Casimir inequalities for a spin-½ Heisenberg strip with three sites and one octagon per cell

Each cell n ∈ ℤ has spins aₙ, bₙ and cₙ of length ½ (ħ = 1), and

H = Σₙ [aₙ·bₙ + aₙ·bₙ₊₁ + bₙ·cₙ₊₁ + cₙ·aₙ₊₂].

Bound the ground-state energy per cell, e, in exact rationals by adding angular momenta.

Bounds and percentage ranges are rounded outwards (lower ends down, upper ends up), but a fraction's decimal after ≈ is rounded to the nearest. The gap and percentages come from the printed bounds.

Averaged over n, let x = ⟨aₙ·bₙ⟩, y = ⟨aₙ·bₙ₊₁⟩ and z = ⟨bₙ·cₙ₊₁ + cₙ·aₙ₊₂⟩/2, so that e = x + y + 2z. A block here is two groups of spins, with one coupling inside each and one between them. The pairs in a group of total length A add up to [A(A + 1) − Σs(s + 1)]/2, and groups of lengths A ≥ B have a scalar product in [−B(A + 1), AB]. A block's lowest level, averaged over its images under the lattice's symmetries, is a linear inequality on the means, and a linear program combines these.

Single bonds give x ≥ −3/4, y ≥ −3/4 and z ≥ −3/4, so e ≥ −3/4 − 3/4 − 3/2 = −3.

Blocks of three spins:
- b₁·(a₁ + c₂) ≥ −½×(1 + 1), so x + z ≥ −1 (the last optimum had −3/2).
- b₂·(a₁ + c₃) ≥ −½×(1 + 1), so y + z ≥ −1 (was −3/2).
Then e = (x + z) + (y + z) ≥ −1 − 1 = −2. An optimal point is x = −1/2, y = −1/2, z = −1/2.

Blocks of up to four spins:
- b₂·(a₁ + a₂ + c₃) ≥ −½×(3/2 + 1), so x + y + z ≥ −5/4 (was −3/2).
- c₂·(b₁ + a₄) ≥ −½×(1 + 1), so z ≥ −1/2.
Then e = (x + y + z) + z ≥ −5/4 − 1/2 = −7/4 = −1.75. An optimal point is x = −1/4, y = −1/2, z = −1/2. Such blocks of five or six gain nothing in x, y and z alone.

Bring in the uncoupled p = ⟨aₙ·cₙ + cₙ·bₙ₊₁⟩/2, q = ⟨aₙ·aₙ₊₁ + bₙ·bₙ₊₁⟩/2, r = ⟨aₙ·cₙ₊₁ + cₙ·bₙ₊₂⟩/2 and t = ⟨aₙ·cₙ₊₂ + cₙ·bₙ₊₃⟩/2, which must cancel in the end:
- With a₁ + a₂ + c₃ of length ½ or 3/2, 3 b₂·(a₁ + a₂ + c₃) + a₁·a₂ + a₁·c₃ + a₂·c₃ is at least −9/4 − 3/4 = −3 or −15/4 + 3/4 = −3, so 3x + 3y + 3z + q + r + t ≥ −3.
- (a₁ + b₁ + c₂)² ≥ 3/4 (spin ½ or more) puts its three pairs' sum at or above (3/4 − 3×3/4)/2, so x + z + r ≥ −3/4.
- With a₁ + b₂ of length 0 or 1, −2 c₁·(a₁ + b₂) + a₁·b₂ is at least 0 − 3/4 = −3/4 or −1 + 1/4 = −3/4, so y − 4p ≥ −3/4.
- With a₂ + c₂ of length 0 or 1, −2 a₁·(a₂ + c₂) + a₂·c₂ is at least 0 − 3/4 = −3/4 or −1 + 1/4 = −3/4, so p − 2q − 2r ≥ −3/4.
- With a₁ + a₂ of length 0 or 1, −2 c₃·(a₁ + a₂) + a₁·a₂ is at least 0 − 3/4 = −3/4 or −1 + 1/4 = −3/4, so q − 2r − 2t ≥ −3/4.
- a₁·c₃ ≤ ½×½, so t ≤ 1/4.
Then e = (23/72)(3x + 3y + 3z + q + r + t) + (1/24)(x + z + r) + (1/24)(y − 4p) + z + (1/6)(p − 2q − 2r) + (1/72)(q − 2r − 2t) − (7/24)t ≥ −23/24 − 1/32 − 1/32 − 1/2 − 1/8 − 1/96 − 7/96 = −83/48 ≈ −1.7292. An optimal point is x = −23/48, y = −1/4, z = −1/2, p = 1/8, q = 5/24, r = 11/48, t = 1/4.

All two-group blocks of up to six among nine consecutive spins (ordered a₁, b₁, c₁, a₂, …), with 16 unknowns, give e ≥ −1.7222 from 13 inequalities, a separate certificate that is not printed. The uncoupled p, q, r and t were picked with hindsight, by trying subsets of the means in this program's certificate.

From above, take products of blocks in which two groups at full length are coupled to their least total spin. The projection theorem gives the moments, and a bond between blocks has their product. Periods of 1, 2 and 3 cells were searched.
- Single spins, repeated every cell: point a₁, c₁ up and b₁ down. Then x = −1/4, y = −1/4 and z = (−1/4 + 1/4)/2 = 0, so e ≤ −1/2 = −0.5.
- Pairs, repeated every two cells: couple b₁ with c₂ to a singlet, so that ⟨b₁·c₂⟩ = −3/4; likewise c₁ with a₃; likewise a₂ with b₂. Then x = (0 − 3/4)/2 = −3/8, y = 0 and z = (−2×3/4 + 2×0)/4 = −3/8, so e ≤ −9/8 = −1.125.
- Up to five spins: nothing lower was found.

Numerically, locally translation-invariant density matrices on 11 spins certify e ≥ −1.622 (0.9 s for the best cluster tried), and a matrix-product state of bond dimension 32 certifies e ≤ −1.458 (2 s). The gap between the rational bounds −1.7222 (from all two-group blocks) and −9/8 is 0.597, about 41% of |e| ≈ 1.458. By the numerical bounds, the rational lower bound's own error is 16 to 45% of that gap.

The matrix-product state has x = −0.324, y = −0.298, z = −0.418, p = 0.027, q = 0.119, r = 0.154 and t = 0.147 (uncertified). Its excess over −83/48, which includes its own error, is the sum of each inequality's slack times its multiplier:

inequality | slack | multiplier | product
3x + 3y + 3z + q + r + t ≥ −3 | 0.300 | 23/72 | 0.096
x + z + r ≥ −3/4 | 0.162 | 1/24 | 0.007
y − 4p ≥ −3/4 | 0.344 | 1/24 | 0.014
z ≥ −1/2 | 0.082 | 1 | 0.082
p − 2q − 2r ≥ −3/4 | 0.231 | 1/6 | 0.039
q − 2r − 2t ≥ −3/4 | 0.267 | 1/72 | 0.004
t ≤ 1/4 | 0.103 | 7/24 | 0.030

These products, from the rounded means, add up to 0.272.

With coupling J on the z bonds, e = x + y + 2Jz. Keep to coupled pairs. Other blocks then matter too:
- a₁·(b₁ + b₂) ≥ −½×(1 + 1), so x + y ≥ −1.

J | optimal x, y, z | e ≥
0 to 1/2 | −1/4, −3/4, −1/4 | −1 − (1/2)J
1/2 to 4 | −1/4, −1/2, −1/2 | −3/4 − J